Bose–Bose mixture on the striped square lattice at filling 1/4 + 1/4

Each site of the infinite striped square lattice (rows of A sites alternate with rows of B sites) holds any number of bosons a and b, with n = n_a + n_b. An A site (1/2 of all) has 2 AA bonds and 2 AB bonds, and a B site has 2 AB bonds and 2 BB bonds.
H = −Σ_AA K_ij − ½ Σ_AB K_ij − 3 Σ_BB K_ij + Σ u_i, with K_ij = a_i†a_j + b_i†b_j + h.c. and u = 2n_a(n_a − 1) + 2n_b(n_b − 1) + 6n_a n_b, to which B sites add (3/2)n.
Bound e, the lowest energy per site at mean density ⟨n_a⟩ = 1/4 and ⟨n_b⟩ = 1/4.

Bounds and percentage ranges are rounded outwards (lower ends down, upper ends up). Gaps and other percentages come from the printed numbers.

Anderson's bound writes H as a sum of overlapping cluster Hamiltonians h, each at least its lowest level. A chemical potential handles the density: replacing u by v = u + 3.6n shifts e by 1.8. Each h conserves N = Σ n, so small N can be diagonalized (levels at or near the minimum are rounded down, to certified floors). For the tail of large N, h is bounded by a sum of one-site floors, since ±K_ij ≤ n_i + n_j, and minimizing over the composition gives u ≥ 2n² − 2n before the shift on B.
An AA bond has h = −K₁₂ + (1/3)(v₁ + v₂). On |a, b⟩, |ab, 0⟩ (symmetrized) it is [2.4, −2; −2, 4.4]. For N = 0…2 the lowest levels, with their (N_a, N_b), are 0, 0.2 (1, 0), 0.958 (2, 0). For whole n the floor is (2/3)n² − (7/15)n ≥ 0 on each end, so h ≥ 0 for all N.
An AB bond, from A to B, has h = −½K₁₂ + (1/6)v₁ + (1/14)v₂. On |0, ab⟩, |b, a⟩, |a, b⟩, |ab, 0⟩ it is [81/70, −1/2, −1/2, 0; −1/2, 27/28, 0, −1/2; −1/2, 0, 27/28, −1/2; 0, −1/2, −1/2, 2.2]. For N = 0…2 the lowest levels, with their (N_a, N_b), are 0, −0.0316 (1, 0), 0.119 (2, 0). For whole n the floor is (1/3)n² − (7/30)n ≥ 0.2n − 0.1 on A and (1/7)n² − (39/140)n ≥ 0.2n − 27/70 on B, so h ≥ 0.2N − 17/35, which is at least 0.1142 from N = 3 on.
A BB bond has h = −3K₁₂ + (3/7)(v₁ + v₂). On |a, b⟩, |ab, 0⟩ (symmetrized) it is [153/35, −6; −6, 243/35]. For N = 0…2 the lowest levels, with their (N_a, N_b), are 0, −0.814 (1, 0), −0.8324 (2, 0). For whole n the floor is (6/7)n² − (117/70)n ≥ n − 67/35 on each end, so h ≥ N − 134/35, which is at least −0.8286 from N = 3 on.
So e ≥ −1.8 + 1/2 × 0 − 0.0316 + 1/2 × (−0.8324) ≥ −2.248.

For the star of bonds around an A site, let h be 0.34u + 1.22n at the centre, plus the mean of 0.18u + 0.89n − K over its 2 AA neighbours, plus the mean of 0.02u + 0.03n − 0.23K over its 2 AB neighbours. For N = 0…6 the lowest levels, with their (N_a, N_b), are 0, −0.061 (1, 0), −0.089 (2, 0), −0.0961 (3, 0), −0.083 (4, 0), −0.05 (5, 0), 0.001 (6, 0), and none is below 0.070 from there to N = 13. For whole n the floor is 0.68n² − 0.69n ≥ 0.08n − 0.09 on the centre, 0.18n² − 0.235n ≥ 0.08n − 0.135 on each of 2 tips and 0.02n² − 0.105n ≥ 0.08n − 0.425 on each of 2 tips, so h ≥ 0.08N − 1.21, which is at least −0.09 from N = 14 on.
For the star of bonds around a B site, let h be 0.6u + 1.44n at the centre, plus the mean of 0.48u + 1.04n − 0.77K over its 2 AB neighbours, plus the mean of 0.38u + 1.68n − 3K over its 2 BB neighbours. For N = 0…7 the lowest levels, with their (N_a, N_b), are 0, −0.576 (1, 0), −0.8191 (2, 0), −0.813 (3, 0), −0.611 (4, 0), −0.23 (5, 0), 0.339 (6, 0), 1.111 (7, 0). For whole n the floor is 1.2n² − 2.63n ≥ 1.2n − 2.86 on the centre, 0.48n² − 0.345n ≥ 1.2n − 1.17 on each of 2 tips and 0.38n² − 0.755n ≥ 1.2n − 2.445 on each of 2 tips, so h ≥ 1.2N − 10.09, which is at least −0.49 from N = 8 on.
The stars add up to H with u replaced by u + 3.15n, so e ≥ −1.575 + 1/2 × (−0.0961) + 1/2 × (−0.8191) ≥ −2.033.

Trial states bound e from above. The best Gutzwiller product of one-site states that was found without phase separation has probabilities P(0), P(1), … ≈ 0.703, 0.279, 0.018, <0.001, … with |⟨a⟩| = 0.39 and |⟨b⟩| = 0.39 on A, and 0.448, 0.433, 0.108, 0.011, <0.001, … with |⟨a⟩| = 0.57 and |⟨b⟩| = 0.57 on B. From its unrounded amplitudes, on-site energy 0.91 and hopping −2.708 give e ≤ −1.798. Products of clusters of 2 sites, holding 1/2 of the AA bonds and 1/2 of the BB bonds, give −1.817. Those of 3 sites, holding 2/3 of the AA bonds and 2/3 of the BB bonds, give −1.827. Separating the species, each at density 1/2, in a cluster product, gives 1/2 × (−1.906) + 1/2 × (−1.906), or e ≤ −1.906.

In the table, a cluster's bonds first have equal weights within a class, each with its share of its ends. Then each u, n_a, n_b and bond gets its own weight. The chemical potential is optimized for every entry. Sectors up to the listed N are certified one by one, on symmetric states, which hold the lowest level by Perron–Frobenius. An asterisk means that the tail's floor is reached, so a higher N could do better. Gaps from the reweighted bounds to −1.906 are relative to T = 2.79, the size of the hopping energy in the phase-separated state.
clusters | sites | N ≤ | states in the largest sector | e ≥ (equal) | e ≥ (reweighted) | gap | seconds
bonds | 2, 2, 2 | 18 | 100 | −2.247 | −2.154* | 8.9% | 3
4-rings | 4 | 6 | 200 | −2.105 | −2.105 | 7.1% | 0.2
stars | 5, 5 | 11 | 7480 | −2.065 | −2.028* | 4.4% | 18
two 4-rings on one bond | 6, 6, 6 | 9 | 16016 | −2.051 | −2.025* | 4.3% | 26

For the two 4-rings on one bond, leaving the weights of n, of u or of the bonds unoptimized gives −2.037, −2.043 or −2.042. With all weights free, also making equivalent sites agree on every P(n) up to n = 4 adds nothing visible. Thus −2.025 ≤ e ≤ −1.906, and the Gutzwiller bound is too high by 3.8% to 8.2% of T.

With the hopping scaled by s, using reweighted 4-rings:
s | e ≥ | Gutzwiller e ≤
1/4 | −0.186 | −0.089
1/2 | −0.750 | −0.550
3/4 | −1.397 | −1.143
5/4 | −2.845 | −2.491
3/2 | −3.602 | −3.207
2 | −5.135 | −4.683
As e is concave in s, the true hopping energy at s = 1 is at least (−5.135 + 1.906)/1 = −3.229 and at most (−1.906 + 0.75)/0.5 = −2.312.